Hydrogen in a lens-shaped cavity

Hard paraboloids keep an electron to r + z < 2 and r − z < 6, with H = −½∇² − 1/r, in atomic units. Enclose E, the lowest level with L_z = 0, in the 3D continuum.

Bounds are rounded outwards (lower ones down, upper ones up), as are the least and greatest ratios before they are added. Gaps come from the printed numbers.

The cavity runs from z = −3 to 1, so the free atom gives E ≥ −0.5. The ball of radius 1 about the nucleus fits inside, so a local-energy bound in it gives E ≤ 2.374. The ball of radius 4 contains the cavity, so a local-energy bound in it gives E ≥ −0.4833.

With ξ = r + z, η = r − z and ψ = f(ξ)g(η), r(H − ε)ψ/ψ = α(ξ) + β(η) − 1, where
  αf = −ξf″ − f′ − ½εξf,
  βg = −ηg″ − g′ − ½εηg.
For positive f and g that vanish at the wall, min α + min β ≥ 1 proves E ≥ ε, and max α + max β ≤ 1 proves E ≤ ε, since (H − ε)ψ/ψ then has one sign (Barta). Put ξ = 2t in f and η = 6t in g, with derivatives in t from now on. When a quotient's numerator and denominator are expanded in t^j(1 − t)^(n − j), it is a weighted mean of the ratios of their coefficients.

At ε = −0.05:
  αf = −½t f″ − 0.5f′ + 0.05t f, and a finite α needs f″(1) = −f′(1),
  f = (1 − t)(94 − 44t + 9t² − t³) = 94 − 138t + 53t² − 10t³ + t⁴,
  α = (69 − 32.3t + 5.8t² + 0.45t³ − 0.05t⁴)/(94 − 44t + 9t² − t³),
  with ratios 69/94 ≈ 0.7340, 243.7/332 ≈ 0.7340, 322.9/441 ≈ 0.7322, 191.15/261 ≈ 0.7324, 42.9/58 ≈ 0.7397.
  6βg = −t g″ − g′ + 0.9t g, and a finite β needs g″(1) = −g′(1),
  g = (1 − t)(53 − 33t + 12t² − 2t³) = 53 − 86t + 45t² − 14t³ + 2t⁴,
  β = (86 − 46.3t + 2.3t² + 10.8t³ − 1.8t⁴)/[6(53 − 33t + 12t² − 2t³)],
  with ratios 86/318 ≈ 0.2704, 297.7/1074 ≈ 0.2772, 379.4/1386 ≈ 0.2737, 220.5/810 ≈ 0.2722, 51/180 ≈ 0.2833.
Since 0.732 + 0.270 > 1, E ≥ −0.05.

At ε = −0.03:
  αf = −½t f″ − 0.5f′ + 0.03t f,
  f = (1 − t)(81 − 38t + 8t² − t³) = 81 − 119t + 46t² − 9t³ + t⁴,
  α = (59.5 − 30.07t + 6.86t² + 0.24t³ − 0.03t⁴)/(81 − 38t + 8t² − t³),
  with ratios 59.5/81 ≈ 0.7346, 207.93/286 ≈ 0.7270, 273.65/380 ≈ 0.7201, 161.75/225 ≈ 0.7189, 36.5/50 ≈ 0.7300.
  6βg = −t g″ − g′ + 0.54t g,
  g = (1 − t)(31 − 18t + 6t² − t³) = 31 − 49t + 24t² − 7t³ + t⁴,
  β = (49 − 30.26t + 6.28t² + 3.24t³ − 0.54t⁴)/[6(31 − 18t + 6t² − t³)],
  with ratios 49/186 ≈ 0.2634, 165.74/636 ≈ 0.2606, 209.5/828 ≈ 0.2530, 121.02/486 ≈ 0.2490, 27.72/108 ≈ 0.2567.
Since 0.735 + 0.264 < 1, E ≤ −0.03.

Polynomials fitted to flatten α and β do better, and are checked exactly. Numerical solutions guide the fits and each ε. The ranges are taken at ε ≈ E, and gaps are relative to the free level's binding 1/2. Degree 2 gave no enclosure.
degree | range of α | range of β | lower | upper | relative gap | seconds
3 | 0.020 | 0.025 | −0.110 | −0.014 | 0.19 | 0.2
4 | 9.0e-4 | 0.0026 | −0.0449 | −0.0402 | 0.0094 | 0.1
6 | 3.9e-7 | 6.4e-6 | −0.0419908 | −0.0419826 | 1.6e-5 | 0.1
8 | 7.8e-11 | 7.9e-9 | −0.0419864000 | −0.0419863903 | 1.9e-8 | 0.1
α and β approach the separation constants 0.7320 and 0.2680 (uncertified).

Varying the limit on r + z:
limit on r + z | lower | upper
1.4 | 0.30465 | 0.30466
1.8 | 0.05109 | 0.05110
2 | −0.04199 | −0.04198
2.8 | −0.27411 | −0.27410